# Completing a square for each off-diagonal term: 5 electrons in 4 orbitals of Ni(NH)O⁻ with its N–H bond stretched to 1.45 Å

Ni(NH)O⁻, bent to 120°, with its N–H bond stretched from 1.02 to 1.45 Å. It lies in the xy plane. We keep 5 electrons in 4 atom-centred combinations of ROHF/def2-SVP orbitals of the doublet, and freeze the other 40. They are 1 = sp(N→H), 2 = s(H), 3 = p(N), 4 = pz(N). Only the Coulomb integrals (pp|qq) and the larger exchange integrals (pq|pq) are kept, and the mean field of the others is included in h. Off-diagonal elements of h that are smaller than 20 millihartree are dropped.

H = Σ h_pq E_pq + ½ Σ (pq|rs) (E_pq E_rs − δ_qr E_ps), where E_pq = a†_p↑ a_q↑ + a†_p↓ a_q↓. It is defined by these rounded integrals, in units of 5 millihartree, with h_pq = h_qp and (pq|rs) = (qp|rs) = (rs|pq). Any others are zero.
h11 = −503, h22 = −320, h33 = −445, h44 = −449, h12 = −42
(11|11) = 160, (11|22) = 79, (11|33) = 121, (11|44) = 125, (22|22) = 138, (22|33) = 62, (22|44) = 63, (33|33) = 120, (33|44) = 111, (44|44) = 126
(13|13) = 8, (14|14) = 9, (34|34) = 6

Proved bounds are rounded outwards, the gaps between them come from the printed numbers, and a number after “at most” is rounded up. Means, estimates and other approximate numbers below are rounded one at a time, so a list of them can miss its exact total in the last digit, and one that shows as zero may just be small. The bounds and gains that are used to compare choices come from unrounded coefficients, so a proof with rounded ones can differ from them. Choices that are combined are tuned again together, so their gains do not simply add.

The aim is to bound the lowest energy E with three up and two down electrons from below, by using the Cauchy–Schwarz inequality to trade every term that moves electrons for terms that only count them.

## A trial state

H is small enough to diagonalize numerically, so we use the ground state and its energy to choose a short trial state, allowing up to nine configurations and 30 determinants in all. For an upper bound, mix these configurations, where |↑↓2↑⟩ means a†_1↑ a†_2↓ a†_3↑ a†_3↓ a†_4↑ acting on the vacuum, and so on:
φ1 = |↑↓2↑⟩ − |↓↑2↑⟩
φ2 = |202↑⟩
φ3 = |022↑⟩
φ4 = |220↑⟩
The determinant |↑↓2↑⟩ has the energy −503 − 320 − 2·445 − 449 + 120 + 79 + 2·121 + 125 + 2·62 + 63 + 2·111 − 8 − 9 − 6 = −1210. By the Slater–Condon rules, the lower triangle of ⟨φi|H + 1210|φj⟩ is
φ1: 9
φ2: −84, 70
φ3: −84, 0, 79
φ4: 0, 0, 8, 96
Take ψ = 20 φ1 + 14 φ2 + 13 φ3 − φ4. Then ⟨ψ|H + 1210|ψ⟩ = −60161 and ⟨ψ|ψ⟩ = 1166, so E ≤ −1210 − 60161/1166 ≤ −1261.59.

## The terms to pay for

Write a1 = a_1↑ and b1 = a_1↓, x1 = a1†a1 and y1 = b1†b1 for their occupations, x1′ = 1 − x1, and so on. Let D be the part of H that is diagonal in these occupations. Measured from −1210, D has the values
|↑↓2↑⟩ 0, |↑↓↑2⟩ 7, |↓↑2↑⟩ 9, |↑↑2↓⟩ 9, |2↓↑↑⟩ 13, |↓↑↑2⟩ 15, |↑↑↓2⟩ 15, |2↑↓↑⟩ 19, |2↑↑↓⟩ 19, |2↑20⟩ 24, |0↑22⟩ 30, |2↑02⟩ 38, |↑2↓↑⟩ 67, |↑2↑↓⟩ 68, |↓2↑↑⟩ 70, |202↑⟩ 70, |↑022⟩ 72, |↑220⟩ 75, |022↑⟩ 79, |20↑2⟩ 79, |02↑2⟩ 83, |↑202⟩ 84, |22↑0⟩ 91, |220↑⟩ 96

The amplitude of a single hop can depend on the other occupations. Wherever the hop can act, we can rewrite it by using x + x′ = 1 and the fixed numbers of electrons: the x′ add up to 1 and the y add up to 2. We choose the form whose pieces will be cheapest, which usually means factors that are rarely 1 in ψ:
a2†a1: −42 becomes −42 y1′ − 42 y1
b2†b1: −42 becomes −42 x1′ − 42 x2′ − 42 x3′ − 42 x4′

The rest of H is then Σ t (X + X†), with these terms.

| term | X | t | 2t ⟨X⟩ in ψ |
| --- | --- | --- | --- |
| 1 | a1†b3†b1a3 | 8 | 0.00 |
| 2 | a1†b4†b1a4 | 9 | 0.00 |
| 3 | a3†b3†b1a1 | 8 | −0.18 |
| 4 | a3†b4†b3a4 | 6 | 0.00 |
| 5 | a4†b4†b1a1 | 9 | 0.00 |
| 6 | a4†b4†b3a3 | 6 | 0.00 |
| 7 | y1a2†a1 | −42 | −20.17 |
| 8 | y1′a2†a1 | −42 | −18.73 |
| 9 | x1′b2†b1 | −42 | −18.73 |
| 10 | x2′b2†b1 | −42 | −20.17 |
| 11 | x3′b2†b1 | −42 | 0.00 |
| 12 | x4′b2†b1 | −42 | 0.00 |

## Choosing how to factor each term

If X = ±A†B, and α and β are positive with αβ ≥ t², then
α A†A + β B†B + t (X + X†) = (αA ± tB)†(αA ± tB)/α + (β − t²/α) B†B ≥ 0.
So the term can be traded for −α A†A − β B†B, which is diagonal. In a state where these two have the means p and q, the best ratio is α/β = q/p, and the trade costs 2|t| √(pq). We want the factoring with the smallest pq, among those with at most two fermion operators in each factor. To estimate p and q, use ψ, adding 0.001 to the probability of every determinant, without normalizing again, so that none is free.

Term 2, a1†b4†b1a4:
(b4a1)†(b1a4): ⟨x1y4⟩ ≈ 0.009 and ⟨x4y1⟩ ≈ 0.521, which costs about 1.23
−(b1†a1)†(b4†a4): ⟨x1y1′⟩ ≈ 0.352 and ⟨x4y4′⟩ ≈ 1.009, which costs about 10.73
(a4†a1)†(b4†b1): ⟨x1x4′⟩ ≈ 0.006 and ⟨y1y4′⟩ ≈ 0.520, which costs about 1.01
(b1†b4)†(a1†a4): ⟨y1′y4⟩ ≈ 0.008 and ⟨x1′x4⟩ ≈ 0.494, which costs about 1.13
−(a4†b4)†(a1†b1): ⟨x4′y4⟩ ≈ 0.003 and ⟨x1′y1⟩ ≈ 0.346, which costs about 0.58
(a4†b1†)†(a1†b4†): ⟨x4′y1′⟩ ≈ 0.003 and ⟨x1′y4′⟩ ≈ 0.491, which costs about 0.69
Take −(a4†b4)†(a1†b1).

Term 7, y1a2†a1:
(b1a2)†(b1a1): ⟨x2y1⟩ ≈ 0.3529 and ⟨x1y1⟩ ≈ 0.1780, which costs about 21.05
−(a1†b1)†(a2†b1): ⟨x1′y1⟩ ≈ 0.3461 and ⟨x2′y1⟩ ≈ 0.1711, which costs about 20.44
(y1)†(a2†a1): ⟨y1⟩ ≈ 0.5240 and ⟨x1x2′⟩ ≈ 0.5171, which costs about 43.73
(a1†a2)†(y1): ⟨x1′x2⟩ ≈ 0.494 and ⟨y1⟩ ≈ 0.524, which costs about 42.74
Take −(a1†b1)†(a2†b1).

Term 10, x2′b2†b1:
(a2†b2)†(a2†b1): ⟨x2′y2⟩ ≈ 0.3461 and ⟨x2′y1⟩ ≈ 0.1711, which costs about 20.44
−(a2†b1†)†(a2†b2†): ⟨x2′y1′⟩ ≈ 0.3461 and ⟨x2′y2′⟩ ≈ 0.1711, which costs about 20.44
(x2′)†(b2†b1): ⟨x2′⟩ ≈ 0.5171 and ⟨y1y2′⟩ ≈ 0.5191, which costs about 43.52
(b1†b2)†(x2′): ⟨y1′y2⟩ ≈ 0.496 and ⟨x2′⟩ ≈ 0.517, which costs about 42.54
Take (a2†b2)†(a2†b1).

Term 11, x3′b2†b1:
(a3†b2)†(a3†b1): ⟨x3′y2⟩ ≈ 0.00386 and ⟨x3′y1⟩ ≈ 0.00386, which costs about 0.32
−(a3†b1†)†(a3†b2†): ⟨x3′y1′⟩ ≈ 0.003 and ⟨x3′y2′⟩ ≈ 0.003, which costs about 0.25
(x3′)†(b2†b1): ⟨x3′⟩ ≈ 0.00686 and ⟨y1y2′⟩ ≈ 0.51915, which costs about 5.01
(b1†b2)†(x3′): ⟨y1′y2⟩ ≈ 0.49599 and ⟨x3′⟩ ≈ 0.00686, which costs about 4.90
Take −(a3†b1†)†(a3†b2†).

## Balancing the squares

Factor the other terms by the same rule. The bound will be the lowest value of what is left of D, so no determinant may be lowered too far. Each proof is tuned with a small margin for rounding and a slight preference for small α and β, which can lower its bound a little. With the ratios that suit ψ, |2↓↑↑⟩ would be left at about −136.0. Shifting the ratios numerically, to make the lowest value as high as possible, gives these.

| term | t | X | α A†A | β B†B | slack in ψ |
| --- | --- | --- | --- | --- | --- |
| 1 | 8 | (a3†b1†)†(a1†b3†) | 22.1 x3′y1′ | 2.9 x1′y3′ | 0.00 |
| 2 | 9 | −(a4†b4)†(a1†b1) | 57 x4′y4 | 1.43 x1′y1 | 0.49 |
| 3 | 8 | (a1†b1†)†(a3†b3†) | 8.02 x1′y1′ | 7.99 x3′y3′ | 0.99 |
| 4 | 6 | −(a4†b4)†(a3†b3) | 11.5 x4′y4 | 3.14 x3′y3 | 0.00 |
| 5 | 9 | −(a1†b4)†(a4†b1) | 3.11 x1′y4 | 26.1 x4′y1 | 0.00 |
| 6 | 6 | −(a3†b4)†(a4†b3) | 1.03 x3′y4 | 35 x4′y3 | 0.00 |
| 7 | −42 | −(a1†b1)†(a2†b1) | 72.4 x1′y1 | 24.37 x2′y1 | 8.76 |
| 8 | −42 | −(a1†b1†)†(a2†b1†) | 42 x1′y1′ | 42 x2′y1′ | 1.77 |
| 9 | −42 | (a1†b2)†(a1†b1) | 57.9 x1′y2 | 30.47 x1′y1 | 0.11 |
| 10 | −42 | (a2†b2)†(a2†b1) | 42 x2′y2 | 42 x2′y1 | 1.30 |
| 11 | −42 | −(a3†b1†)†(a3†b2†) | 42 x3′y1′ | 42 x3′y2′ | 0.00 |
| 12 | −42 | (a4†b2)†(a4†b1) | 93.8 x4′y2 | 18.81 x4′y1 | 0.00 |

What is left of D is
|↑↓2↑⟩ −84, |↑↓↑2⟩ −77, |↓↑2↑⟩ −95.3, |↑↑2↓⟩ −94.5, |2↓↑↑⟩ −95.37, |↓↑↑2⟩ −95.31, |↑↑↓2⟩ −95.27, |2↑↓↑⟩ −26.14, |2↑↑↓⟩ −94.41, |2↑20⟩ −55.91, |0↑22⟩ −23.13, |2↑02⟩ −13.02, |↑2↓↑⟩ −0.24, |↑2↑↓⟩ −94.3, |↓2↑↑⟩ −95.1, |202↑⟩ 3.63, |↑022⟩ 30, |↑220⟩ −53.8, |022↑⟩ −28.92, |20↑2⟩ 12.63, |02↑2⟩ −30.93, |↑202⟩ 10.88, |22↑0⟩ −47.71, |220↑⟩ 88.01
Its lowest value gives E ≥ −1210 − 95.37 = −1305.37. That is at most 43.78 below the upper bound. The slacks in the table account for 13.42, and determinants that are left above the lowest for 30.35. Rounding accounts for the remaining 0.01.

## Looking for better squares

No ratios can do much better with these squares, because they can't rule out a mixture of determinants with about these probabilities, in which the terms lower the energy by as much as the squares allow:
|↓↑2↑⟩ 0.080, |↑↑2↓⟩ 0.00064, |2↓↑↑⟩ 0.729, |↓↑↑2⟩ 0.037, |↑↑↓2⟩ 0.021, |2↑↑↓⟩ 0.0044, |↑2↑↓⟩ 0.00087, |↓2↑↑⟩ 0.128
These are rounded, and any under 0.000001 are left out, so they may not add up to exactly 1.

A new square can help only if it rules that mixture out.
- Another factoring can help only if its pq is smaller for the mixture.
- Putting 1 = a†a + aa† between A† and B, for any spin orbital, gives factors with one more fermion operator, which lower fewer determinants.
- A square of two products lets its term lower the energy, whatever its sign in ψ. If the term doesn't really lower the energy, add a third product that cancels the other two on ψ. Its cross terms change other terms' coefficients.

For each term, we scan all the other factorings, and all the ways to insert 1 just once in its present factoring, to find which cost least for the mixture. We also scan the terms' factors for a third product that cancels well. The candidates are the most promising few of each kind, judged by their costs and by the terms' signs in ψ.

With the best unrounded ratios, the squares so far give about −1305.31. Here are the candidates that the scan picks, with costs from the unrounded probabilities, and each with the rise from that when all the ratios are balanced again (computed, not proved).
1. Insert y2 + y2′ in term 7, for −(a1†b2b1)†(a2†b2b1) − (a1†b2†b1)†(a2†b2†b1). Its cost for the mixture goes from 35.43 to 25.61. Rise: 1.10.
2. Factor some of term 9 as −(a1†b1†)†(a1†b2†). Its cost for the mixture goes from 14.82 to 0.00. Rise: 3.72.
3. Insert y1 + y1′ in term 9, for (a1†b1†b2)†(y1a1†). Its cost for the mixture goes from 14.82 to 0.00. Rise: 3.72.
4. Factor some of term 10 as −(a2†b1†)†(a2†b2†). Its cost for the mixture goes from 61.20 to 0.00. Rise: 21.97.
5. Insert y2 + y2′ in term 10, for (y2a2†)†(a2†b2†b1). Its cost for the mixture goes from 61.20 to 0.00. Rise: 21.39.
We add them in turn, largest rise first, and keep up to four that each gain more than 0.03 plus 6% of the gap to the upper bound, both alone and on top of those already kept. If together they close less than 15% of that gap, we keep none.
Take candidate 4, for a bound of about −1283.34.

What can't be ruled out now is a mixture of determinants with about these probabilities, in which the terms lower the energy by as much as the squares allow:
|↑↑2↓⟩ 0.025, |2↓↑↑⟩ 0.016, |↓↑↑2⟩ 0.033, |↑↑↓2⟩ 0.885, |2↑↑↓⟩ 0.0036, |↑2↑↓⟩ 0.00072, |↓2↑↑⟩ 0.036
These are rounded, and any under 0.000001 are left out, so they may not add up to exactly 1.

With the best unrounded ratios, the squares so far give about −1283.34. Here are the candidates that the scan picks, with costs from the unrounded probabilities, and each with the rise from that when all the ratios are balanced again (computed, not proved).
1. Insert y4 + y4′ in term 4, for −(y4a4†)†(a3†b4†b3). Its cost for the mixture goes from 1.94 to 0.00. Rise: 1.49.
2. Factor some of term 9 as −(a1†b1†)†(a1†b2†). Its cost for the mixture goes from 4.21 to 0.00. Rise: 0.42.
3. Insert y1 + y1′ in term 9, for (a1†b1†b2)†(y1a1†). Its cost for the mixture goes from 4.21 to 0.00. Rise: 0.43.
4. Factor some of term 11 as (a3†b2)†(a3†b1). Its cost for the mixture goes from 74.35 to 0.00. Rise: 20.33.
5. Insert y2 + y2′ in term 11, for (a3†b1†b2)†(y2′a3†). Its cost for the mixture goes from 74.35 to 0.00. Rise: 20.12.
Take candidate 4, for a bound of about −1263.01.

We allow only two rounds, so we stop here.

## The improved proof

| term | t | X | α A†A | β B†B | slack in ψ |
| --- | --- | --- | --- | --- | --- |
| 1 | 8 | (a3†b1†)†(a1†b3†) | 47 x3′y1′ | 1.37 x1′y3′ | 0.00 |
| 2 | 9 | −(a4†b4)†(a1†b1) | 29.5 x4′y4 | 2.75 x1′y1 | 0.94 |
| 3 | 8 | (a1†b1†)†(a3†b3†) | 1.37 x1′y1′ | 47 x3′y3′ | 0.06 |
| 4 | 6 | −(a4†b4)†(a3†b3) | 1.83 x4′y4 | 19.7 x3′y3 | 0.00 |
| 5 | 9 | −(a1†b4)†(a4†b1) | 3.88 x1′y4 | 20.9 x4′y1 | 0.00 |
| 6 | 6 | −(a3†b4)†(a4†b3) | 1.2 x3′y4 | 30 x4′y3 | 0.00 |
| 7 | −42 | −(a1†b1)†(a2†b1) | 29.7 x1′y1 | 59.4 x2′y1 | 0.00 |
| 8 | −42 | −(a1†b1†)†(a2†b1†) | 69.8 x1′y1′ | 25.28 x2′y1′ | 0.06 |
| 9 | −42 | (a1†b2)†(a1†b1) | 59.4 x1′y2 | 29.7 x1′y1 | 0.07 |
| 10 | −1.3 | (a2†b2)†(a2†b1) | 0.89 x2′y2 | 1.9 x2′y1 | 0.00 |
| 10 | −40.7 | −(a2†b1†)†(a2†b2†) | 26.98 x2′y1′ | 61.4 x2′y2′ | 0.03 |
| 11 | −42 | (a3†b2)†(a3†b1) | 41.41 x3′y2 | 42.6 x3′y1 | 0.07 |
| 12 | −42 | (a4†b2)†(a4†b1) | 89.5 x4′y2 | 19.71 x4′y1 | 0.00 |

What is left of D is
|↑↓2↑⟩ −53.15, |↑↓↑2⟩ −46.15, |↓↑2↑⟩ −53.15, |↑↑2↓⟩ −52.33, |2↓↑↑⟩ −49.19, |↓↑↑2⟩ −52.4, |↑↑↓2⟩ −52.9, |2↑↓↑⟩ −43.3, |2↑↑↓⟩ −52.94, |2↑20⟩ −46.61, |0↑22⟩ −45.05, |2↑02⟩ −52.8, |↑2↓↑⟩ −41.11, |↑2↑↓⟩ −52.83, |↓2↑↑⟩ −52.92, |202↑⟩ −52.7, |↑022⟩ −41.66, |↑220⟩ −44.5, |022↑⟩ −51.57, |20↑2⟩ −43.7, |02↑2⟩ −52.82, |↑202⟩ −52.61, |22↑0⟩ −39.11, |220↑⟩ −35.01
Its lowest value gives E ≥ −1210 − 53.15 = −1263.15. That is at most 1.56 below the upper bound. The slacks in the table account for 1.23, and determinants that are left above the lowest for 0.32. Rounding accounts for the remaining 0.01.

## Result

So −1263.15 ≤ E ≤ −1261.59 is proved for this Hamiltonian. The window is 1.56 wide (about 7.8 millihartree), against the 51.59 by which the upper bound lies below the lowest determinant. Diagonalizing in floating point gives E ≈ −1262.25, which isn't part of the proof.

# The same method for 5 electrons in 4 orbitals of Ni(NH)O⁻ with its N–H bond stretched to 2.15 Å

Ni(NH)O⁻, bent to 120°, with its N–H bond stretched from 1.02 to 2.15 Å. It lies in the xy plane. We keep 5 electrons in 4 atom-centred combinations of ROHF/def2-SVP orbitals of the doublet, and freeze the other 40. They are 1 = p(N→H), 2 = s(H), 3 = p(N), 4 = pz(N). Only the Coulomb integrals (pp|qq) and the larger exchange integrals (pq|pq) are kept, and the mean field of the others is included in h. Off-diagonal elements of h that are smaller than 20 millihartree are dropped.

H = Σ h_pq E_pq + ½ Σ (pq|rs) (E_pq E_rs − δ_qr E_ps), where E_pq = a†_p↑ a_q↑ + a†_p↓ a_q↓. It is defined by these rounded integrals, in units of 5 millihartree, with h_pq = h_qp and (pq|rs) = (qp|rs) = (rs|pq). Any others are zero.
h11 = −442, h22 = −258, h33 = −425, h44 = −427, h12 = −19
(11|11) = 137, (11|22) = 55, (11|33) = 116, (11|44) = 119, (22|22) = 115, (22|33) = 47, (22|44) = 47, (33|33) = 123, (33|44) = 114, (44|44) = 129
(13|13) = 6, (14|14) = 7, (34|34) = 6

The aim is to bound the lowest energy E with three up and two down electrons from below, by using the Cauchy–Schwarz inequality to trade every term that moves electrons for terms that only count them.

## A trial state

H is small enough to diagonalize numerically, so we use the ground state and its energy to choose a short trial state, allowing up to nine configurations and 30 determinants in all. For an upper bound, mix these configurations, where |↑↓2↑⟩ means a†_1↑ a†_2↓ a†_3↑ a†_3↓ a†_4↑ acting on the vacuum, and so on:
φ1 = |↑↓2↑⟩ − |↓↑2↑⟩
φ2 = |022↑⟩
φ3 = |202↑⟩
φ4 = |220↑⟩
The determinant |↑↓2↑⟩ has the energy −442 − 258 − 2·425 − 427 + 123 + 55 + 2·116 + 119 + 2·47 + 47 + 2·114 − 6 − 7 − 6 = −1098. By the Slater–Condon rules, the lower triangle of ⟨φi|H + 1098|φj⟩ is
φ1: 7
φ2: −38, 47
φ3: −38, 0, 102
φ4: 0, 6, 0, 68
Take ψ = 50 φ1 + 31 φ2 + 16 φ3 − 2 φ4. Then ⟨ψ|H + 1098|ψ⟩ = −90293 and ⟨ψ|ψ⟩ = 6221, so E ≤ −1098 − 90293/6221 ≤ −1112.51.

## The terms to pay for

Measured from −1098, D has the values
|↑↓2↑⟩ 0, |↓↑2↑⟩ 7, |↑↑2↓⟩ 7, |↑↓↑2⟩ 7, |2↓↑↑⟩ 10, |↓↑↑2⟩ 13, |↑↑↓2⟩ 13, |2↑↓↑⟩ 16, |2↑↑↓⟩ 16, |0↑22⟩ 20, |2↑20⟩ 22, |2↑02⟩ 34, |↑2↓↑⟩ 43, |↓2↑↑⟩ 44, |↑2↑↓⟩ 44, |022↑⟩ 47, |02↑2⟩ 51, |↑220⟩ 52, |↑202⟩ 59, |22↑0⟩ 65, |220↑⟩ 68, |202↑⟩ 102, |↑022⟩ 105, |20↑2⟩ 111

The amplitude of a single hop can depend on the other occupations. Wherever the hop can act, we can rewrite it by using x + x′ = 1 and the fixed numbers of electrons: the x′ add up to 1 and the y add up to 2. We choose the form whose pieces will be cheapest, which usually means factors that are rarely 1 in ψ:
a2†a1: −19 becomes −19 y1′ − 19 y1
b2†b1: −19 becomes −19 x1′ − 19 x2′ − 19 x3′ − 19 x4′

The rest of H is then Σ t (X + X†), with these terms.

| term | X | t | 2t ⟨X⟩ in ψ |
| --- | --- | --- | --- |
| 1 | a1†b3†b1a3 | 6 | 0.00 |
| 2 | a1†b4†b1a4 | 7 | 0.00 |
| 3 | a3†b3†b1a1 | 6 | −0.12 |
| 4 | a3†b4†b3a4 | 6 | 0.00 |
| 5 | a4†b4†b1a1 | 7 | 0.00 |
| 6 | a4†b4†b3a3 | 6 | 0.00 |
| 7 | y1a2†a1 | −19 | −4.89 |
| 8 | y1′a2†a1 | −19 | −9.47 |
| 9 | x1′b2†b1 | −19 | −9.47 |
| 10 | x2′b2†b1 | −19 | −4.89 |
| 11 | x3′b2†b1 | −19 | 0.00 |
| 12 | x4′b2†b1 | −19 | 0.00 |

## Choosing how to factor each term

Term 2, a1†b4†b1a4:
(b4a1)†(b1a4): ⟨x1y4⟩ ≈ 0.009 and ⟨x4y1⟩ ≈ 0.453, which costs about 0.89
−(b1†a1)†(b4†a4): ⟨x1y1′⟩ ≈ 0.4109 and ⟨x4y4′⟩ ≈ 1.0090, which costs about 9.01
(a4†a1)†(b4†b1): ⟨x1x4′⟩ ≈ 0.006 and ⟨y1y4′⟩ ≈ 0.452, which costs about 0.73
(b1†b4)†(a1†a4): ⟨y1′y4⟩ ≈ 0.008 and ⟨x1′x4⟩ ≈ 0.562, which costs about 0.94
−(a4†b4)†(a1†b1): ⟨x4′y4⟩ ≈ 0.003 and ⟨x1′y1⟩ ≈ 0.405, which costs about 0.49
(a4†b1†)†(a1†b4†): ⟨x4′y1′⟩ ≈ 0.003 and ⟨x1′y4′⟩ ≈ 0.559, which costs about 0.57
Take −(a4†b4)†(a1†b1).

Term 8, y1′a2†a1:
(b1†a2)†(b1†a1): ⟨x2y1′⟩ ≈ 0.1635 and ⟨x1y1′⟩ ≈ 0.4109, which costs about 9.85
−(a1†b1†)†(a2†b1†): ⟨x1′y1′⟩ ≈ 0.1575 and ⟨x2′y1′⟩ ≈ 0.4049, which costs about 9.60
(y1′)†(a2†a1): ⟨y1′⟩ ≈ 0.5683 and ⟨x1x2′⟩ ≈ 0.4490, which costs about 19.20
(a1†a2)†(y1′): ⟨x1′x2⟩ ≈ 0.5623 and ⟨y1′⟩ ≈ 0.5683, which costs about 21.48
Take −(a1†b1†)†(a2†b1†).

Term 9, x1′b2†b1:
(a1†b2)†(a1†b1): ⟨x1′y2⟩ ≈ 0.1575 and ⟨x1′y1⟩ ≈ 0.4049, which costs about 9.60
−(a1†b1†)†(a1†b2†): ⟨x1′y1′⟩ ≈ 0.1575 and ⟨x1′y2′⟩ ≈ 0.4049, which costs about 9.60
(x1′)†(b2†b1): ⟨x1′⟩ ≈ 0.5623 and ⟨y1y2′⟩ ≈ 0.4510, which costs about 19.14
(b1†b2)†(x1′): ⟨y1′y2⟩ ≈ 0.5643 and ⟨x1′⟩ ≈ 0.5623, which costs about 21.41
Take (a1†b2)†(a1†b1).

Term 11, x3′b2†b1:
(a3†b2)†(a3†b1): ⟨x3′y2⟩ ≈ 0.0036 and ⟨x3′y1⟩ ≈ 0.0036, which costs about 0.14
−(a3†b1†)†(a3†b2†): ⟨x3′y1′⟩ ≈ 0.003 and ⟨x3′y2′⟩ ≈ 0.003, which costs about 0.11
(x3′)†(b2†b1): ⟨x3′⟩ ≈ 0.00664 and ⟨y1y2′⟩ ≈ 0.45102, which costs about 2.08
(b1†b2)†(x3′): ⟨y1′y2⟩ ≈ 0.56434 and ⟨x3′⟩ ≈ 0.00664, which costs about 2.33
Take −(a3†b1†)†(a3†b2†).

## Balancing the squares

Factor the other terms by the same rule. With the ratios that suit ψ, |2↓↑↑⟩ would be left at about −111.3. Shifting the ratios numerically, to make the lowest value as high as possible, gives these.

| term | t | X | α A†A | β B†B | slack in ψ |
| --- | --- | --- | --- | --- | --- |
| 1 | 6 | (a3†b1†)†(a1†b3†) | 8.77 x3′y1′ | 4.11 x1′y3′ | 0.00 |
| 2 | 7 | −(a4†b4)†(a1†b1) | 18.1 x4′y4 | 2.71 x1′y1 | 1.09 |
| 3 | 6 | (a1†b1†)†(a3†b3†) | 6 x1′y1′ | 6 x3′y3′ | 0.81 |
| 4 | 6 | −(a4†b4)†(a3†b3) | 10.6 x4′y4 | 3.4 x3′y3 | 0.00 |
| 5 | 7 | −(a1†b4)†(a4†b1) | 2.48 x1′y4 | 19.8 x4′y1 | 0.00 |
| 6 | 6 | −(a3†b4)†(a4†b3) | 2.07 x3′y4 | 17.4 x4′y3 | 0.00 |
| 7 | −19 | −(a1†b1)†(a2†b1) | 32.1 x1′y1 | 11.25 x2′y1 | 8.48 |
| 8 | −19 | −(a1†b1†)†(a2†b1†) | 19 x1′y1′ | 19 x2′y1′ | 1.10 |
| 9 | −19 | (a1†b2)†(a1†b1) | 33.3 x1′y2 | 10.85 x1′y1 | 0.04 |
| 10 | −19 | (a2†b2)†(a2†b1) | 19 x2′y2 | 19 x2′y1 | 3.53 |
| 11 | −19 | −(a3†b1†)†(a3†b2†) | 19 x3′y1′ | 19 x3′y2′ | 0.00 |
| 12 | −19 | (a4†b2)†(a4†b1) | 54.3 x4′y2 | 6.65 x4′y1 | 0.00 |

What is left of D is
|↑↓2↑⟩ −38, |↓↑2↑⟩ −38.66, |↑↑2↓⟩ −39.1, |↑↓↑2⟩ −31, |2↓↑↑⟩ −39.25, |↓↑↑2⟩ −39.25, |↑↑↓2⟩ −39.24, |2↑↓↑⟩ −6.4, |2↑↑↓⟩ −39.15, |0↑22⟩ −7.48, |2↑20⟩ −21.85, |2↑02⟩ 6.93, |↑2↓↑⟩ 11.83, |↓2↑↑⟩ −39.07, |↑2↑↓⟩ −39, |022↑⟩ −11.3, |02↑2⟩ −13.89, |↑220⟩ −19.7, |↑202⟩ 23.16, |22↑0⟩ −15.75, |220↑⟩ 62, |202↑⟩ 71.75, |↑022⟩ 86, |20↑2⟩ 80.75
Its lowest value gives E ≥ −1098 − 39.25 = −1137.25. That is at most 24.74 below the upper bound. The slacks in the table account for 15.05, and determinants that are left above the lowest for 9.69.

## Looking for better squares

No ratios can do much better with these squares, because they can't rule out a mixture of determinants with about these probabilities, in which the terms lower the energy by as much as the squares allow:
|↑↑2↓⟩ 0.012, |2↓↑↑⟩ 0.639, |↓↑↑2⟩ 0.151, |↑↑↓2⟩ 0.104, |2↑↑↓⟩ 0.019, |↓2↑↑⟩ 0.072, |↑2↑↓⟩ 0.0023
These are rounded, and any under 0.000001 are left out, so they may not add up to exactly 1.

With the best unrounded ratios, the squares so far give about −1137.22. Here are the candidates that the scan picks, with costs from the unrounded probabilities, and each with the rise from that when all the ratios are balanced again (computed, not proved).
1. Insert y2 + y2′ in term 7, for −(a1†b2b1)†(a2†b2b1) − (a1†b2†b1)†(a2†b2†b1). Its cost for the mixture goes from 14.35 to 8.15. Rise: 1.31.
2. Factor some of term 9 as −(a1†b1†)†(a1†b2†). Its cost for the mixture goes from 4.81 to 0.00. Rise: 1.04.
3. Insert y1 + y1′ in term 9, for (a1†b1†b2)†(y1a1†). Its cost for the mixture goes from 4.81 to 0.00. Rise: 1.04.
4. Factor some of term 10 as −(a2†b1†)†(a2†b2†). Its cost for the mixture goes from 24.29 to 0.00. Rise: 7.41.
5. Insert y2 + y2′ in term 10, for (y2a2†)†(a2†b2†b1). Its cost for the mixture goes from 24.29 to 0.00. Rise: 7.32.
Take candidate 4, for a bound of about −1129.81.

What can't be ruled out now is a mixture of determinants with about these probabilities, in which the terms lower the energy by as much as the squares allow:
|↑↑2↓⟩ 0.101, |2↓↑↑⟩ 0.023, |↓↑↑2⟩ 0.075, |↑↑↓2⟩ 0.754, |2↑↑↓⟩ 0.011, |↓2↑↑⟩ 0.035, |↑2↑↓⟩ 0.0013
These are rounded, and any under 0.000001 are left out, so they may not add up to exactly 1.

With the best unrounded ratios, the squares so far give about −1129.81. Here are the candidates that the scan picks, with costs from the unrounded probabilities, and each with the rise from that when all the ratios are balanced again (computed, not proved).
1. Factor some of term 4 as (a4†b3†)†(a3†b4†). Its cost for the mixture goes from 3.50 to 0.00. Rise: 2.95.
2. Insert y4 + y4′ in term 4, for −(y4a4†)†(a3†b4†b3). Its cost for the mixture goes from 3.50 to 0.00. Rise: 2.89.
3. Insert y3 + y3′ in term 6, for −(a3†b3†b4)†(y3a4†). Its cost for the mixture goes from 3.31 to 0.00. Rise: 2.17.
4. Factor some of term 11 as (a3†b2)†(a3†b1). Its cost for the mixture goes from 28.67 to 0.00. Rise: 12.33.
5. Insert y2 + y2′ in term 11, for (a3†b1†b2)†(y2′a3†). Its cost for the mixture goes from 28.67 to 0.00. Rise: 11.66.
Take candidate 4, for a bound of about −1117.48.

We allow only two rounds, so we stop here.

## The improved proof

| term | t | X | α A†A | β B†B | slack in ψ |
| --- | --- | --- | --- | --- | --- |
| 1 | 6 | (a3†b1†)†(a1†b3†) | 18.6 x3′y1′ | 1.94 x1′y3′ | 0.00 |
| 2 | 7 | −(a4†b4)†(a1†b1) | 12.4 x4′y4 | 3.96 x1′y1 | 1.59 |
| 3 | 6 | (a1†b1†)†(a3†b3†) | 2.67 x1′y1′ | 13.5 x3′y3′ | 0.30 |
| 4 | 6 | −(a4†b4)†(a3†b3) | 3.47 x4′y4 | 10.4 x3′y3 | 0.00 |
| 5 | 7 | −(a1†b4)†(a4†b1) | 4.12 x1′y4 | 11.9 x4′y1 | 0.00 |
| 6 | 6 | −(a3†b4)†(a4†b3) | 3.43 x3′y4 | 10.5 x4′y3 | 0.00 |
| 7 | −19 | −(a1†b1)†(a2†b1) | 12.24 x1′y1 | 29.5 x2′y1 | 1.25 |
| 8 | −19 | −(a1†b1†)†(a2†b1†) | 26.6 x1′y1′ | 13.58 x2′y1′ | 0.10 |
| 9 | −19 | (a1†b2)†(a1†b1) | 35 x1′y2 | 10.32 x1′y1 | 0.09 |
| 10 | −19 | −(a2†b1†)†(a2†b2†) | 6.02 x2′y1′ | 60 x2′y2′ | 0.00 |
| 11 | −19 | (a3†b2)†(a3†b1) | 19 x3′y2 | 19 x3′y1 | 0.02 |
| 12 | −19 | (a4†b2)†(a4†b1) | 47.4 x4′y2 | 7.62 x4′y1 | 0.00 |

What is left of D is
|↑↓2↑⟩ −19.6, |↓↑2↑⟩ −19.52, |↑↑2↓⟩ −19.37, |↑↓↑2⟩ −12.6, |2↓↑↑⟩ −19.5, |↓↑↑2⟩ −19.58, |↑↑↓2⟩ −19.43, |2↑↓↑⟩ −13.4, |2↑↑↓⟩ −19.39, |0↑22⟩ −13.39, |2↑20⟩ −8.02, |2↑02⟩ −1.93, |↑2↓↑⟩ −5, |↓2↑↑⟩ −19.46, |↑2↑↓⟩ −19.27, |022↑⟩ −17.27, |02↑2⟩ −19.33, |↑220⟩ −5.9, |↑202⟩ 4.47, |22↑0⟩ −1.92, |220↑⟩ 16.5, |202↑⟩ 12.5, |↑022⟩ 25.4, |20↑2⟩ 21.5
Its lowest value gives E ≥ −1098 − 19.6 = −1117.6. That is at most 5.09 below the upper bound. The slacks in the table account for 3.35, and determinants that are left above the lowest for 1.74.

## Result

So −1117.60 ≤ E ≤ −1112.51 is proved for this Hamiltonian. The window is 5.09 wide (about 25 millihartree), against the 14.51 by which the upper bound lies below the lowest determinant. Diagonalizing in floating point gives E ≈ −1113.65, which isn't part of the proof.